Stability against breakup of a biexciton on an ionized donor with hole mass 8 and electron mass 1

Five point charges move in continuous three-dimensional space, with H = Σ pᵢ²/2mᵢ + Σᵢ<ⱼ qᵢqⱼ/rᵢⱼ and ħ = 1. Particles 1 to 5 have charges +1, +1, +1, −1, −1 and masses ∞, 8, 8, 1, 1. E is the bottom of the spectrum, with identical particles symmetric in space. Labels such as 14 name groups of particles. Is there a bound state, and by how much?

All bounds are rounded outwards (lower ones down, upper ones up), with T and the required −V rounded up. Percentages come from the printed numbers and, except the first trial function's, are rounded down.

By the HVZ theorem the continuum starts at the lowest breakup into two fragments. A trial energy proves binding only against lower bounds on those. A fragment with no attraction counts as 0, and a pair with attraction −g/r and ν = 1/mᵢ + 1/mⱼ has −g²/(2ν). Triples are bounded below by a verified local energy (Barta) or by their pairs, and quadruples by a splitting into triples or by H₂'s clamped-nuclei curve. Upper bounds come from Gaussians or from their own breakups. Rounded outwards:
14, 15: g = 1, ν = 1, energy −0.5
24, 25, 34, 35: g = 1, ν = 1.125, energy [−0.44445, −0.44444]
124, 125, 134, 135: [−0.53430, −0.53273], at least 6.5% below its pair 14
145: [−0.53050, −0.52774], at least 5.5% below its pair 14
234, 235: [−0.48896, −0.48744], at least 9.6% below its pair 24
245, 345: [−0.46899, −0.46648], at least 4.9% below its pair 24
1234, 1235: [−0.81936, −0.53273]
1245, 1345: [−1.08240, −1.03327]
2345: [−1.01324, −0.95202]

The breakups, up to symmetry, are:
fragments | their charges | energy
1245 + 3 | 0, +1 | [−1.08240, −1.03327]
234 + 15 | +1, 0 | [−0.98896, −0.98744]
124 + 35 | +1, 0 | [−0.97875, −0.97717]
2345 + 1 | 0, +1 | [−1.01324, −0.95202]
1234 + 5 | +2, −1 | [−0.81936, −0.53273]
145 + 23 | −1, +2 | [−0.53050, −0.52774]
245 + 13 | −1, +2 | [−0.46899, −0.46648]
123 + 45 | +3, −2 | 0
The lowest is 1245 + 3.

A first trial function is exp(−Σ aᵢⱼrᵢⱼ²), with a₁₄ = a₁₅ = 0.12, a₂₄ = a₂₅ = a₃₄ = a₃₅ = 0.045 and the rest zero. Its kinetic energy is (3/2)Σaν ≈ (3/2)(2 × 0.12 × 1 + 4 × 0.045 × 1.125) ≈ 0.664. Each ⟨1/r⟩ is √(8/(πΩ)), where Ω is the pair's resistance in a network of conductances aᵢⱼ: Ω₁₂ = Ω₁₃ = 15.28, Ω₁₄ = Ω₁₅ = 6.548, Ω₂₃ = 22.22, Ω₂₄ = Ω₂₅ = Ω₃₄ = Ω₃₅ = 13.49, Ω₄₅ = 9.524. The potential energy is 2 × 0.4082 − 2 × 0.6236 + 0.3385 − 4 × 0.4345 + 0.5171 ≈ −1.313. The total, about −0.649, is 40% short of −1.08240.

Sums of such Gaussians, symmetrized and with every aᵢⱼ locally optimized as a random search adds terms, under a growing cap on their widths, give in ball arithmetic the upper bounds U. Margins are relative, and rounded down.
Gaussians | U | margin below −1.08240 | below −1.03327 (no proof) | seconds
1 | −0.844 | −22.1% | −18.4% | 0.04
4 | −1.020 | −5.77% | −1.29% | 0.2
12 | −1.082 | −0.0370% | 4.71% | 0.9
35 | −1.10579 | 2.16% | 7.01% | 2.4
100 | −1.11098 | 2.64% | 7.52% | 6.8
300 | −1.11192 | 2.72% | 7.61% | 35

U first passes −1.08240 with 35 Gaussians. The system is bound, by at least 0.0295. A separate splitting of H into triples gives E ≥ −1.8964, so the binding energy is at most 0.864.

In the last trial state (⟨1/r⟩ is rounded so as to raise the energy, and ⟨r⟩ is uncertified):
pairs | qᵢqⱼ | ⟨1/r⟩ | ⟨r⟩ | ⟨r⟩ of the pair alone
12, 13 | +1 | 0.47030 | 2.42 | –
14, 15 | −1 | 0.77820 | 1.90 | 1.50
23 | +1 | 0.37455 | 3.12 | –
24, 25, 34, 35 | −1 | 0.61798 | 2.37 | 1.69
45 | +1 | 0.48937 | 2.61 | –
Its potential energy is thus V ≤ −2.2238, and its kinetic energy is found to be T ≤ 0.43453/m₂ + 0.43453/m₃ + 0.50167/m₄ + 0.50167/m₅. For other masses the same state, best dilated, gives E ≤ −V²/(4T). That proves binding if it's below each breakup whose fragments don't have opposite charges, since a 1/r tail binds any that do. For a fragment of three or more, lighter particles keep the lower bound, and ones f times as heavy at worst multiply it by f. For example:
change | T | E ≤ | those breakups ≥ | verdict
m₂ × 0.8 | 1.1256 | −1.0983 | −1.0824 (1245 + 3) | bound
m₂ × 1.25 | 1.1012 | −1.1227 | −1.3530 (1245 + 3) | undecided
m₄ × 0.8 | 1.2374 | −0.9991 | −1.0824 (1245 + 3) | undecided
m₄ × 1.25 | 1.0117 | −1.2220 | −1.3530 (1245 + 3) | undecided
m₂ and m₃ × 0.8 | 1.1392 | −1.0852 | −1.0824 (1245 + 3) | bound
m₂ and m₃ × 1.25 | 1.0903 | −1.1339 | −1.3530 (1245 + 3) | undecided
m₄ and m₅ × 0.8 | 1.3629 | −0.9071 | −1.0824 (1245 + 3) | undecided
m₄ and m₅ × 1.25 | 0.91131 | −1.3566 | −1.3530 (1245 + 3) | bound
At the original masses it's enough that −V ≥ 2.1943 > √(4 × 1.1120 × 1.08240). The repulsions add up to at most 1.805 and can only raise thresholds, so they could all be 1.6% stronger.